Sums of squares for a spin-½ chain with XIZ, ZIX, XZ, ZX and X terms

Each site n ∈ ℤ has a spin ½, with Pauli matrices Xₙ, Yₙ, Zₙ, and

H = Σₙ [XₙZₙ₊₂ + ZₙXₙ₊₂ − 2 (XₙZₙ₊₁ + ZₙXₙ₊₁) + Xₙ].

Bound the ground-state energy per site, e, by writing H as a constant plus squares.

Bounds are rounded outwards (lower ones down, upper ones up). Gaps come from the printed numbers.

Term by term, e ≥ −7. Anticommuting terms do better, with a term shared among its translates where that helps: (Z₁X₃ − X₁Z₂ − X₂Z₃)² = 3 and (X₁Z₃ − Z₁X₂ − Z₂X₃)² = 3, which leaves X₁, so e ≥ −1 − √3 − √3 ≥ −4.465.

A square A†A has a nonnegative mean, and a Pauli string's lies in [−1, 1]. Write ≃ for equality once summed over translates.
A = 9 + 4X₁ + 4X₂ + 9X₁X₂ − 9Y₁Y₂ + 8Z₁Z₂ has A†A = 339 + 144X₁ + 144X₂ + 338X₁X₂ − 306Y₁Y₂ + 306Z₁Z₂ ≃ 339 + 288X₁ + 338X₁X₂ − 306Y₁Y₂ + 306Z₁Z₂.
B = 11 − 9X₁Z₂ + 8Y₁Y₂ − 9Z₁X₂ − 5X₂X₃ − 3Y₂Y₃ − 5Z₂Z₃ + 5X₁Z₃ + 5Z₁X₃ has B†B = 456 − 392X₁Z₂ + 338Y₁Y₂ − 392Z₁X₂ − 230X₂X₃ − 116Y₂Y₃ − 230Z₂Z₃ + 200X₁Z₃ + 2Y₁Y₃ + 200Z₁X₃ ≃ 456 − 230X₁X₂ − 392X₁Z₂ + 222Y₁Y₂ − 392Z₁X₂ − 230Z₁Z₂ + 200X₁Z₃ + 2Y₁Y₃ + 200Z₁X₃.
The summand of H is then ≃ 0.00347 A†A + 0.005 B†B − 3.45633 + 0.00064 X₁ − 0.02286 X₁X₂ − 0.04 X₁Z₂ − 0.04818 Y₁Y₂ − 0.04 Z₁X₂ + 0.08818 Z₁Z₂ − 0.01 Y₁Y₃, so e ≥ −3.70619, after subtracting the sizes of the leftover strings.

A better choice:
C = 12 − 8X₁X₂ − 11X₁Z₂ + 7Y₁Y₂ − 4iZ₁Y₂ − 7Z₁Z₂ − 11X₂Z₃ + 11Z₁X₃ has C†C = 685 + 56X₁ + 56X₂ − 94X₁X₂ − 264X₁Z₂ + 56Y₁Y₂ − 154Z₁X₂ − 56Z₁Z₂ − 264X₂Z₃ − 154Z₂X₃ + 176X₁Z₃ + 264Z₁X₃ − 88Z₁Z₂Z₃ ≃ 685 + 112X₁ − 94X₁X₂ − 528X₁Z₂ + 56Y₁Y₂ − 308Z₁X₂ − 56Z₁Z₂ + 176X₁Z₃ + 264Z₁X₃ − 88Z₁Z₂Z₃.
D = 3 − 2X₁X₂ + 2Y₁Y₂ − iY₁Z₂ − 3Z₁X₂ − 2Z₁Z₂ − 3Z₂X₃ + 3X₁Z₃ has D†D = 49 + 4X₁ + 4X₂ − 4X₁X₂ − 12X₁Z₂ + 4Y₁Y₂ − 18Z₁X₂ − 4Z₁Z₂ − 12X₂Z₃ − 18Z₂X₃ + 18X₁Z₃ + 12Z₁X₃ + 6Z₁Z₂Z₃ ≃ 49 + 8X₁ − 4X₁X₂ − 24X₁Z₂ + 4Y₁Y₂ − 36Z₁X₂ − 4Z₁Z₂ + 18X₁Z₃ + 12Z₁X₃ + 6Z₁Z₂Z₃.
E = 6 + 7X₁X₂ − 9Y₁Y₂ + 6iY₁Z₂ + 6iZ₁Y₂ + 9Z₁Z₂ has E†E = 319 + 216X₁ + 216X₂ + 318X₁X₂ − 234Y₁Y₂ + 234Z₁Z₂ ≃ 319 + 432X₁ + 318X₁X₂ − 234Y₁Y₂ + 234Z₁Z₂.
The summand of H is then ≃ 0.00227 C†C + 0.0333 D†D + 0.00111 E†E − 3.54074 − 0.00016 X₁ − 0.0064 X₁X₂ − 0.00224 X₁Z₂ − 0.00058 Y₁Y₂ − 0.10204 Z₁X₂ + 0.00058 Z₁Z₂ + 0.00108 X₁Z₃ + 0.00112 Z₁X₃ − 0.00004 Z₁Z₂Z₃, so e ≥ −3.65498, after subtracting the sizes of the leftover strings.

Matrix-product states of bond dimension χ give e ≤ −3.293 (χ = 2) and −3.304 (χ = 4 to 32). From its unrounded means, the best has ⟨C†C⟩ = 57.5, ⟨D†D⟩ = 4.26 and ⟨E†E⟩ = 21. With their weights these contribute 0.131 + 0.142 + 0.023 = 0.296 to its excess of about 0.351 over −3.65498, and the leftover strings the rest. The best product state found has −3.063, which puts the correlation energy at about 0.241. Gaps to −3.304 below are fractions of that.

A semidefinite program finds the best squares built from all strings, of limited length, in a window of sites, with leftover terms of H bounded by their size:

most factors | most sites spanned | window | strings | e ≥ | gap | time
1 | 1 | 4 | 13 | −4.560 | 521% | 0.01 s
1 | 1 | 12 | 37 | −4.560 | 521% | 0.02 s
2 | 2 | 4 | 40 | −3.550 | 102% | 0.03 s
2 | 2 | 10 | 112 | −3.457 | 63% | 0.3 s
2 | 3 | 6 | 100 | −3.380 | 32% | 0.2 s
3 | 3 | 4 | 112 | −3.531 | 94% | 0.1 s
3 | 3 | 6 | 208 | −3.357 | 22% | 2 s
2 | 3 | 10 | 184 | −3.359 | 23% | 3 s

So −3.357 ≤ e ≤ −3.304. The lower bound comes from the row (3, 3, 6), by a separate certificate that is not printed. The row (2, 3, 6) falls from −3.380 to −3.396 when the squares may not use Zₙ anywhere, −3.395 without Xₙ, −3.383 without YₙXₙ₊₁, −3.383 without XₙYₙ₊₁, −3.383 without ZₙYₙ₊₁, −3.383 without YₙZₙ₊₁, −3.382 without XₙZₙ₊₁ and −3.381 without the identity. Other strings, which it uses no more than these, were not tested.

uncertified mean | best row's optimum | trial state
XₙZₙ₊₂ | −0.425 | −0.440
ZₙXₙ₊₂ | −0.425 | −0.440
XₙZₙ₊₁ | 0.590 | 0.574
ZₙXₙ₊₁ | 0.590 | 0.574
Xₙ | −0.147 | −0.129
XₙXₙ₊₁ | −0.299 | −0.335
YₙYₙ₊₁ | 0.278 | 0.224
ZₙZₙ₊₁ | −0.324 | −0.357
ZₙZₙ₊₁Zₙ₊₂ | 0.035 | 0.043